Relaxation rate of a birth–death process with inflow

A count n = 0, 1, 2, … rises by one at rate b(n) = 16 (inflow) and falls by one at rate d(n) = 0.1n(n + 2) + 6 min(n, 2) (recombination with an excess partner + service). Bound the generator's gap Δ, with no cut-off on n.

Bounds are rounded outwards (lower ones down, upper ones up), and the constant B in Hardy's inequality is rounded up. Percentages come from the printed bounds.

For any observable f, the differences f(n+1) − f(n) decay under a tridiagonal matrix whose row n is −d(n), a(n) = b(n) + d(n+1), −b(n+1). Constants drop out, so its lowest level is Δ. A positive trial vector with successive ratios v(n) gives Chen's Barta-type bound Δ ≥ inf κ(n), κ = a(n) − d(n)/v(n−1) − b(n+1)v(n).
With v = 1, κ = 0.2n + 0.3 for n ≥ 2, and runs 6.3, 6.5, 0.7, 0.9, 1.1, 1.3, …. Its least value is at n = 2, so Δ ≥ 7/10.

From π(n+1)/π(n) = b(n)/d(n+1), the equilibrium π runs 0.029, 0.073, 0.091, 0.108, 0.120, 0.124, 0.118, 0.103, 0.083, 0.060, 0.040, 0.024, 0.014, 0.0069, 0.0032, …, with median 5. Hardy's inequality gives Δ ≥ 1/(4B), where B is the largest product of a tail's probability and the resistance Σ1/(πb) between it and the median. From the unrounded π, the largest on each side are 0.1929 × 1.784 for n ≤ 2 and 0.2336 × 1.639 for n ≥ 8. So Δ ≥ 1/(4 × 0.383) ≥ 0.652.

To force κ ≥ x, take p(n) = b(n+1)v(n) from the pivots p(n) = a(n) − x − b(n)d(n)/p(n−1):
n | b | d | a | p at x = 1.76, rounded down | at 1.77, up
0 | 16 | 0 | 22.3 | 20.54 | 20.53
1 | 16 | 6.3 | 28.8 | 22.132 | 22.121
2 | 16 | 12.8 | 29.5 | 18.486 | 18.472
3 | 16 | 13.5 | 30.4 | 16.955 | 16.937
4 | 16 | 14.4 | 31.5 | 16.151 | 16.127
5 | 16 | 15.5 | 32.8 | 15.684 | 15.653
6 | 16 | 16.8 | 34.3 | 15.401 | 15.358
7 | 16 | 18.3 | 36 | 15.228 | 15.166
8 | 16 | 20 | 37.9 | 15.126 | 15.031
9 | 16 | 21.9 | 40 | 15.074 | 14.919
10 | 16 | 24 | 42.3 | 15.065 | 14.792
11 | 16 | 26.3 | 44.8 | 15.107 | 14.583
12 | 16 | 28.8 | 47.5 | 15.237 | 14.132
13 | 16 | 31.5 | 50.4 | 15.562 | 12.967
14 | 16 | 34.4 | 53.5 | 16.371 | 9.2838
15 | 16 | 37.5 | 56.8 | – | −9.5987
As p(14) ≥ b(15), continue with v = 1. Then κ(15 + j) − 1.76 ≥ 0.2j + 1.54 ≥ 0, so Δ ≥ 1.76. The pivot −9.5987 shows that a finite block has a level at or below 1.77, so Δ ≤ 1.77.

The same two tests, with x optimized:
pivots kept | tail v | Δ ≥ | Δ ≤ | width over the best upper bound | seconds
3 | 1 | 0.899 | 10.1 | 522% | 0.01
6 | 51/50 | 1.50 | 3.92 | 137% | 0.02
9 | 1 | 1.670 | 2.35 | 39% | 0.02
12 | 1 | 1.743 | 1.89 | 8.3% | 0.01
15 | 1 | 1.7610 | 1.776 | 0.85% | 0.02
18 | 1 | 1.76264 | 1.76333 | 0.039% | 0.02
21 | 1 | 1.76270 | 1.76272 | 0.0011% | 0.03

So 1.76270 ≤ Δ ≤ 1.76272, a width of 0.0011% of the upper bound. Hardy reaches 37% of that bound, and v = 1 reaches 40%. The test function n has ⟨b⟩/Var n ≈ 16.0/8.90, about 1.02 times that bound (uncertified).